Choosing moments to bound the energy of a ring of 11 sites in the Hubbard model

The 11 sites have one orbital each, and the 11 bonds are 1–2–…–11 and 1–11. The Hamiltonian is H = −t Σ hᵢⱼ + U Σ nᵢ↑nᵢ↓, where hᵢⱼ = Σσ (c†ᵢσ cⱼσ + h.c.) hops along a bond. Here t = −1 and U = 12, so energies are in units of |t|.

E₀ is the lowest energy of this finite lattice model with nine electrons. Which of 11 families of constraints raise a lower bound on it most?

Bounds are rounded outwards (lower ones down, upper ones up). Unless stated otherwise, gaps and percentages come from the printed numbers.

The one-electron levels are −1.919 (twice), −1.310 (twice), −0.285 (twice), 0.831 (twice), 1.683 (twice) and 2, so nine free electrons leave an open shell, with one in the two orbitals at −0.285, at a total of −13.20. With the interaction, the best determinant found, with Sᶻ = 5/2, gives E₀ ≤ −4.0777, and a Lanczos vector of spin 1/2 over 152,460 determinants gives E₀ ≤ −5.6509. Their difference, 1.5732, serves as the correlation energy.

A ground state chosen with total Sᶻ = ½ makes the matrix ⟨A†B⟩ positive semidefinite for A, B in any list of operators, and has ⟨A†(Σnᵢ − 9)⟩ = ⟨A†(Sᶻ − ½)⟩ = 0, so the least ⟨H⟩ under these conditions is a lower bound. The first list has 1, cᵢσ, nᵢ, nᵢ↑nᵢ↓, cᵢ↑cᵢ↓, the spins Sᵢ and their adjoints. Averaging over the 22 permutations of the sites that preserve H leaves 53 unknown moments, and the bound is −13.1995, which up to rounding is no better than dropping the interaction. No state has the optimal moments found. They make site 1 empty, single and double with probabilities p₀ = 0.182, p₁ = 0.818 and p₂ = 0.000, for which Cauchy–Schwarz limits √(⟨h₁₂⟩² + ⟨h₁,₁₁⟩²) to √(8p₁)(√p₀ + √p₂) = 1.09, yet they have √(1.200² + 1.200²) = 1.70.

At site 1 the equations of motion are
  [c₁↑, H] = c₂↑ + c₁₁↑ + 12n₁↓c₁↑,
  [n₁↓c₁↑, H] = 12n₁↓c₁↑ + (n₁↓c₂↑ − S⁻₁c₂↓ + c†₂↓c₁↑c₁↓) + (n₁↓c₁₁↑ − S⁻₁c₁₁↓ + c†₁₁↓c₁↑c₁↓).
They suggest some of these 11 candidates, each taken together with adjoints, spin-rotated images and i ↔ j:
- Hubbard operators: nᵢ↓cᵢ↑ on the 11 sites
- singlet pairs: cᵢ↑cⱼ↓ − cᵢ↓cⱼ↑ on the 11 bonds
- triplet pairs: cᵢ↑cⱼ↑ on the 11 bonds
- spin-dressed electrons: Sᶻᵢcⱼ↑ + S⁻ᵢcⱼ↓ on the 11 bonds
- charge-dressed electrons: nᵢcⱼ↑ on the 11 bonds
- pair-dressed holes: c†ⱼ↓cᵢ↑cᵢ↓ on the 11 bonds
- assisted hops: Σσ (nᵢ,−σ − ½)c†ᵢσ cⱼσ on the 11 bonds
- spin-dressed Hubbard operators: Sᶻᵢ(nⱼ↓ − ½)cⱼ↑ + S⁻ᵢ(nⱼ↑ − ½)cⱼ↓ on the 11 bonds
- distant spin dressings: Sᶻᵢcₖ↑ + S⁻ᵢcₖ↓ on the 11 pairs i, k two bonds apart
- distant charge dressings: nᵢcₖ↑ on the 11 pairs i, k two bonds apart
- two-site density matrices: ρ ⪰ 0 on the 11 bonds

Each round tries every candidate left. The table gives the share of the remaining gap that it closes, and the best is kept. A row ends when its family is kept. We stop after six rounds. Figures for sets whose bounds aren't printed use unrounded values.

candidate | round 1 | round 2 | round 3 | round 4 | round 5 | round 6
Hubbard operators | 68%
singlet pairs | 40% | 0% | 0% | 0% | 0% | 0%
triplet pairs | 0% | 0% | 0% | <0.1% | 0% | 0%
spin-dressed electrons | 0% | 56%
charge-dressed electrons | 19% | 37% | 22% | 25% | 7% | 9%
pair-dressed holes | 44% | 2% | 3% | 2% | 8% | 6%
assisted hops | 66% | 50% | 16% | 21% | 0% | 0.4%
spin-dressed Hubbard operators | 0% | 29% | 28%
distant spin dressings | 0% | 26% | 18% | 17% | 11%
distant charge dressings | 0% | 5% | 1% | 10% | 1% | 3%
two-site density matrices | 66% | 55% | 21% | 34%

round | added | moments | largest block | seconds for the kept set | E₀ ≥ | gap/correlation energy
1 | Hubbard operators | 73 | 17 | 0.05 | −8.0702 | 154%
2 | spin-dressed electrons | 140 | 23 | 0.1 | −6.7107 | 67%
3 | spin-dressed Hubbard operators | 237 | 34 | 0.3 | −6.4088 | 48%
4 | two-site density matrices | 237 | 34 | 0.3 | −6.1549 | 32%
5 | distant spin dressings | 376 | 45 | 0.9 | −6.0972 | 28%
6 | charge-dressed electrons | 541 | 56 | 1.9 | −6.0585 | 26%

The spin-dressed electrons work together with the Hubbard operators: they raise the bound by under 0.001 in round 1, but by 1.3595 in round 2. Once the Hubbard operators are in, the gain from assisted hops falls from 4.958 to 1.206. Leaving one family out of the final set multiplies its gap by 3.4 (Hubbard operators), 1.72 (spin-dressed electrons), 1.47 (spin-dressed Hubbard operators), 1.21 (two-site density matrices), 1.14 (distant spin dressings) and 1.09 (charge-dressed electrons).

Here are some uncertified moments of the optima found, beside the symmetry-averaged trial state's. Spin correlations are left out where the energy needn't fix them yet.

moment | round 1 | round 2 | round 6 | trial state
⟨n₁↑n₁↓⟩ | 0.009 | 0.011 | 0.014 | 0.013
⟨h₁₂⟩ | −0.839 | −0.747 | −0.722 | −0.671
⟨S₁·S₂⟩ | – | −0.285 | −0.283 | −0.266

The mean occupations per one-electron orbital, each rounded on its own, are:

level | round 1 | round 2 | round 6 | trial state
−1.919 | 1.543 | 1.523 | 1.545 | 1.511
−1.310 | 1.384 | 1.429 | 1.457 | 1.430
−0.285 | 1.030 | 0.841 | 0.726 | 0.668
0.831 | 0.543 | 0.355 | 0.288 | 0.341
1.683 | 0.000 | 0.242 | 0.309 | 0.361
2.000 | 0.000 | 0.222 | 0.351 | 0.379

With the multipliers checked in interval arithmetic, the families kept give −6.0585 ≤ E₀ ≤ −5.6509. For other values of U, here is the bracket with the first list and Hubbard operators, and the share of it that one more family closes.

U | −8 | −2 | 1 | 2 | 4 | 8 | 16
E₀ ≤ | −36.987 | −17.532 | −11.547 | −10.211 | −8.330 | −6.470 | −5.207
E₀ ≥ | −38.824 | −18.256 | −11.849 | −10.911 | −9.721 | −8.592 | −7.768
singlet pairs | 0% | 0% | 0% | 0% | 0% | 0% | 0%
triplet pairs | 0% | 0% | 0% | 0% | 0% | 0% | 0%
spin-dressed electrons | 13% | 16% | 46% | 50% | 52% | 55% | 56%
charge-dressed electrons | 36% | 26% | 15% | 16% | 20% | 30% | 42%
pair-dressed holes | 20% | 10% | 3% | 2% | 3% | 3% | 1%
assisted hops | 4% | 0% | 0% | 0% | 8% | 33% | 60%
spin-dressed Hubbard operators | 5% | 5% | 2% | 4% | 10% | 22% | 34%
distant spin dressings | 8% | 16% | 43% | 30% | 26% | 26% | 26%
distant charge dressings | 13% | 15% | 14% | 12% | 8% | 6% | 4%
two-site density matrices | 26% | 4% | 0% | 3% | 18% | 41% | 63%